Density-matrix conditions for a C₉H₇ cation with one square and one pentagon in the Hubbard model

The neutral parent is C₉H₇, with the SMILES [CH2]C1=CC(=C)C2=CC=C12. Its nine carbons, numbered in that order, have one π orbital each, and the 10 bonds are 1–2–3–4–5, 6–7–8–9, 2–9, 4–6 and 6–9. The Hamiltonian is H = −t Σ hᵢⱼ + U Σ nᵢ↑nᵢ↓, where hᵢⱼ = Σσ (c†ᵢσ cⱼσ + h.c.) hops along a bond. Here t = 1 and U = 2, so energies are in units of t.

We bound E₀, the lowest energy of this finite lattice model with eight π electrons and any spin, by minimizing ⟨H⟩ under conditions that every two-electron density matrix obeys. The dual solutions are verified in interval arithmetic.

Bounds are rounded outwards (lower ones down, upper ones up). Gaps, gains and their percentages come from the printed numbers.

The Hückel levels are −2.473, −1.463, −1.303, 0 (three times), 1, 1.935 and 2.303, so eight free electrons leave an open shell, with two in the three orbitals at 0. The best determinant found, which breaks spin symmetry with |n↑ − n↓| up to 0.63, gives E₀ ≤ −7.4163 and a Lanczos vector of spin 0 over 15,876 determinants gives E₀ ≤ −7.8449, a correlation energy of 0.4286.

Averaged over spin rotations and the symmetry (1↔5, 2↔4, 6↔9, 7↔8), the one- and two-electron density matrices have 906 distinct entries, which fix ⟨H⟩ and are tied by ⟨Σnᵢ⟩ = 8 and ⟨c†c(Σnᵢ − 8)⟩ = 0. Condition D asks for ⟨A†A⟩ ≥ 0 for every combination A of products cc, which gives blocks of 45 singlet and 36 triplet pairs. Alone, it lets all 28 electron pairs take the ground state of two electrons with the one-body terms divided by 7. That energy is at least −0.6368 for a singlet and −0.5623 for a triplet, so E₀ ≥ 28×(−0.6368) = −17.8304. This puts 7.11 electrons in one orbital.

Q does the same for c†c†, and G for c†c less a constant, with 81 charge and 81 spin operators. T1 and T2 ask for ⟨A†A + AA†⟩ ≥ 0 with A made of ccc or of c†cc, in which three-electron terms cancel. Here their terms lie on at most two atoms or on one of the 15 connected triples. Symmetry splits the blocks further.

conditions | largest block | seconds | E₀ ≥ | gap/correlation energy
DQ | 25 | 0.9 | −8.935 | 254%
DG | 41 | 2.8 | −8.179 | 78%
DQG | 41 | 3.6 | −8.1331 | 67%
DQG + T1 | 51 | 4.4 | −8.0886 | 57%
DQG + T2 terms within a bond | 41 | 3.4 | −8.1331 | 67%
DQG + T2 terms on any two atoms | 113 | 4.8 | −8.1175 | 64%
DQG + T1 + T2 | 158 | 11 | −8.0360 | 45%

The optima found violate the missing conditions by these lowest eigenvalues, for A with a unit vector of coefficients over distinct products of spin orbitals.

optimum | Q (singlet, triplet) | G (charge, spin) | T1 (spin ½, 3/2) | T2 (spin ½, 3/2)
D | −2.8, −2.8 | −4.2, −21 | −2.6, −2.3 | −14, −13
DQ | imposed | −0.23, −0.21 | −0.061, −0.029 | −0.26, −0.23
DG | −0.030, −0.012 | imposed | −0.035, −0.0082 | −0.037, −0.011
DQG | imposed | imposed | −0.012, −0.0048 | −0.016, −0.012
DQG + T1 | imposed | imposed | imposed | −0.011, −0.011

A most violated T2 operator at the DQG optimum has 5%, 71% and 24% of its weight on one, two and three atoms. Of the 0.0971 that T1 and T2 gain together, T1 alone brings 46% and T2 within bonds 0%. Taking one block out of DQG lowers its unrounded bound by 0.207 for G's spin block, 0.191 for D's singlets, 0.040 for Q's singlets, 0.036 for G's charge block, 0.009 for D's triplets and 0.002 for Q's triplets. Some of the uncertified optimal moments compare with the symmetry-averaged trial state's as follows.

moment | DQ | DQG | all five | trial state
⟨n₁⟩ | 0.887 | 0.896 | 0.892 | 0.862
⟨n₂⟩ | 0.938 | 0.941 | 0.934 | 0.926
⟨n₃⟩ | 0.872 | 0.873 | 0.854 | 0.706
⟨n₆⟩ | 0.880 | 0.873 | 0.884 | 0.946
⟨n₇⟩ | 0.859 | 0.854 | 0.864 | 0.913
⟨n₁↑n₁↓⟩ | 0.029 | 0.057 | 0.063 | 0.067
⟨n₂↑n₂↓⟩ | 0.084 | 0.147 | 0.157 | 0.164
⟨n₃↑n₃↓⟩ | 0.034 | 0.080 | 0.084 | 0.076
⟨n₆↑n₆↓⟩ | 0.041 | 0.091 | 0.106 | 0.134
⟨n₇↑n₇↓⟩ | 0.037 | 0.074 | 0.087 | 0.109
⟨h₁₂⟩ | 1.241 | 1.176 | 1.178 | 1.180
⟨h₂₃⟩ | 0.970 | 0.990 | 1.003 | 1.058
⟨h₂₉⟩ | 0.877 | 0.923 | 0.939 | 0.891
⟨h₆₇⟩ | 0.992 | 0.978 | 1.008 | 1.026
⟨h₆₉⟩ | 0.608 | 0.648 | 0.639 | 0.626
⟨S₁·S₂⟩ | −0.511 | −0.271 | −0.251 | −0.219
⟨S₂·S₃⟩ | −0.305 | −0.164 | −0.159 | −0.139
⟨S₂·S₉⟩ | −0.250 | −0.143 | −0.136 | −0.117
⟨S₆·S₇⟩ | −0.328 | −0.211 | −0.224 | −0.262
natural occupation 3 | 1.934 | 1.894 | 1.901 | 1.886
natural occupation 4 | 0.750 | 0.846 | 0.831 | 1.027
natural occupation 5 | 0.737 | 0.713 | 0.776 | 0.968
natural occupation 6 | 0.513 | 0.514 | 0.473 | 0.115

As U varies, the first three rungs give these lower bounds.

U | best determinant | trial spin | E₀ ≤ | DQ | DG | DQG | last gap/correlation energy
−4 | −20.178 | 0 | −21.151 | −112.989 | −21.636 | −21.567 | 43%
1 | −8.888 | 1 | −9.006 | −9.465 | −9.126 | −9.105 | 84%
2 | −7.4163 | 0 | −7.8449 | −8.935 | −8.179 | −8.1331 | 67%
4 | −5.248 | 0 | −6.233 | −8.351 | −7.030 | −6.927 | 70%
8 | −3.497 | 0 | −4.623 | −7.837 | −6.090 | −5.878 | 111%
16 | −2.756 | 0 | −3.512 | −7.475 | −5.568 | −5.240 | 229%